Two-photon Rabi model with a Kerr term: which of two sectors lies lower

A doublet (σz = ±1, σ₊ = σ₋† = |↑⟩⟨↓|) couples to an untruncated oscillator a. In units of a's quantum,
H = a†a + 2.5σz + 0.2a†²a² + 0.3(a² + a†²)(σ₊ + σ₋).
E₁ is the lowest energy among the states that H connects to |0,↓⟩ (no quanta), and E₂ the same for |1,↓⟩. Enclose E₂ − E₁.

Bounds are rounded outwards (lower ones down, upper ones up), and pivots are rounded down. Gaps come from the printed numbers.

First sector. a²σ₊ annihilates |0,↓⟩, and a†²σ₊ and a†²σ₋ alternately generate |0,↓⟩, |2,↑⟩, |4,↓⟩, |6,↑⟩, |8,↓⟩, …. In this chain d(n) = ⟨n|H|n⟩ and β(n) = ⟨n−1|H|n⟩², counting sites from 0.
|4j,↓⟩: d(2j) = 4j − 2.5 + 0.2(4j)(4j−1) = 3.2j² + 3.2j − 2.5, β(2j) = 0.09(4j)(4j−1).
|4j+2,↑⟩: d(2j+1) = (4j+2) + 2.5 + 0.2(4j+2)(4j+1) = 3.2j² + 6.4j + 4.9, β(2j+1) = 0.09(4j+2)(4j+1).
Thus d = −2.5, 4.9, 3.9, 14.5, 16.7, 30.5, 35.9, 52.9, … and β = 0, 0.18, 1.08, 2.7, 5.04, 8.1, 11.88, 16.38, ….

Second sector. a²σ₊ annihilates |1,↓⟩, and a†²σ₊ and a†²σ₋ alternately generate |1,↓⟩, |3,↑⟩, |5,↓⟩, |7,↑⟩, |9,↓⟩, ….
|4j+1,↓⟩: d(2j) = (4j+1) − 2.5 + 0.2(4j+1)(4j) = 3.2j² + 4.8j − 1.5, β(2j) = 0.09(4j+1)(4j).
|4j+3,↑⟩: d(2j+1) = (4j+3) + 2.5 + 0.2(4j+3)(4j+2) = 3.2j² + 8j + 6.7, β(2j+1) = 0.09(4j+3)(4j+2).
Thus d = −1.5, 6.7, 6.5, 17.9, 20.9, 35.5, 41.7, 59.5, … and β = 0, 0.54, 1.8, 3.78, 6.48, 9.9, 14.04, 18.9, ….

In the first sector, ψ = (20, −1) has Σψ² = 401 and Σdψ² = −1000 + 4.9 = −995.1, and the links subtract 2(20√0.18) ≥ 16.97, so ⟨H⟩ ≤ (−995.1 − 16.97)/401 ≤ −2.523. For any weight q > 0, a link can lower the energy by at most qψ(n)² + (β/q)ψ(n−1)², by a completed square. So H ≥ diag R, with R(n) = d(n) − q(n) − β(n+1)/q(n+1) and q(0) = 0. In the second sector, q(2j) = 1.5(4j+1) and q(2j+1) = 1.5(4j+3) give, for n ≥ 1,
R(2j) = 3.2j² + 4.8j − 1.5 − 1.5(4j+1) − 0.06(4j+2) = 3.2j² − 1.44j − 3.12,
R(2j+1) = 3.2j² + 8j + 6.7 − 1.5(4j+3) − 0.06(4j+4) = 3.2j² + 1.76j + 1.96.
Beyond site 3, R(n) ≥ R(4) = 6.8 ≥ x = −1.569, so there the pivots of H − x, eliminated inwards by p(n) = d(n) − x − β(n+1)/p(n+1), are at least q(n). From q(4) = 13.5, rounding down:
p(3): 19.469 − 6.48/13.5 → 18.989
p(2): 8.069 − 3.78/18.989 → 7.869
p(1): 8.269 − 1.8/7.869 → 8.04
p(0): 0.069 − 0.54/8.04 → 0.001
All are positive, so E₂ ≥ −1.569 > −2.523 ≥ E₁.

Conversely, for E₂, ψ = (50, −5, 1) has Σψ² = 2526 and Σdψ² = −3750 + 167.5 + 6.5 = −3576, and the links subtract 2(250√0.54 + 5√1.8) ≥ 380.8, so ⟨H⟩ ≤ (−3576 − 380.8)/2526 ≤ −1.566. For E₁, q(2j) = 1.5(4j) and q(2j+1) = 1.5(4j+2) give
R(2j) = 3.2j² + 3.2j − 2.5 − 1.5(4j) − 0.06(4j+1) = 3.2j² − 3.04j − 2.56,
R(2j+1) = 3.2j² + 6.4j + 4.9 − 1.5(4j+2) − 0.06(4j+3) = 3.2j² + 0.16j + 1.72.
Beyond site 3, R(n) ≥ R(4) = 4.16 ≥ x = −2.526, and from q(4) = 12:
p(3): 17.026 − 5.04/12 → 16.606
p(2): 6.426 − 2.7/16.606 → 6.263
p(1): 7.426 − 1.08/6.263 → 7.253
p(0): 0.026 − 0.18/7.253 → 0.001
Hence 0.954 ≤ E₂ − E₁ ≤ −1.566 + 2.526 = 0.96.

With more digits, and the two gaps' sum relative to the splitting of about 0.958:
last site kept | E₁ | E₂ | both gaps/splitting | decided | time
1 | [−2.52485, −2.52424] | [−1.5673, −1.5653] | 0.0027 | yes | 8 ms
2 | [−2.524833, −2.524804] | [−1.567218, −1.567130] | 1.2e-4 | yes | 10 ms
3 | [−2.52481952, −2.52481914] | [−1.5671776, −1.5671763] | 1.8e-6 | yes | 7 ms
So 0.9576415 ≤ E₂ − E₁ ≤ 0.9576433 from the last row, against 1 without the coupling. The last row's upper states have ⟨a†a⟩ ≈ 0.00720 and ⟨σz⟩ ≈ −0.993, against ⟨a†a⟩ ≈ 1.02 and ⟨σz⟩ ≈ −0.983 (uncertified).

With the couplings scaled by λ:
λ | E₂ − E₁
0.25 | [0.997, 0.998]
0.5 | [0.989, 0.990]
0.75 | [0.976, 0.977]
1 | [0.957, 0.958]
1.25 | [0.933, 0.934]
1.5 | [0.902, 0.903]
2 | [0.819, 0.820]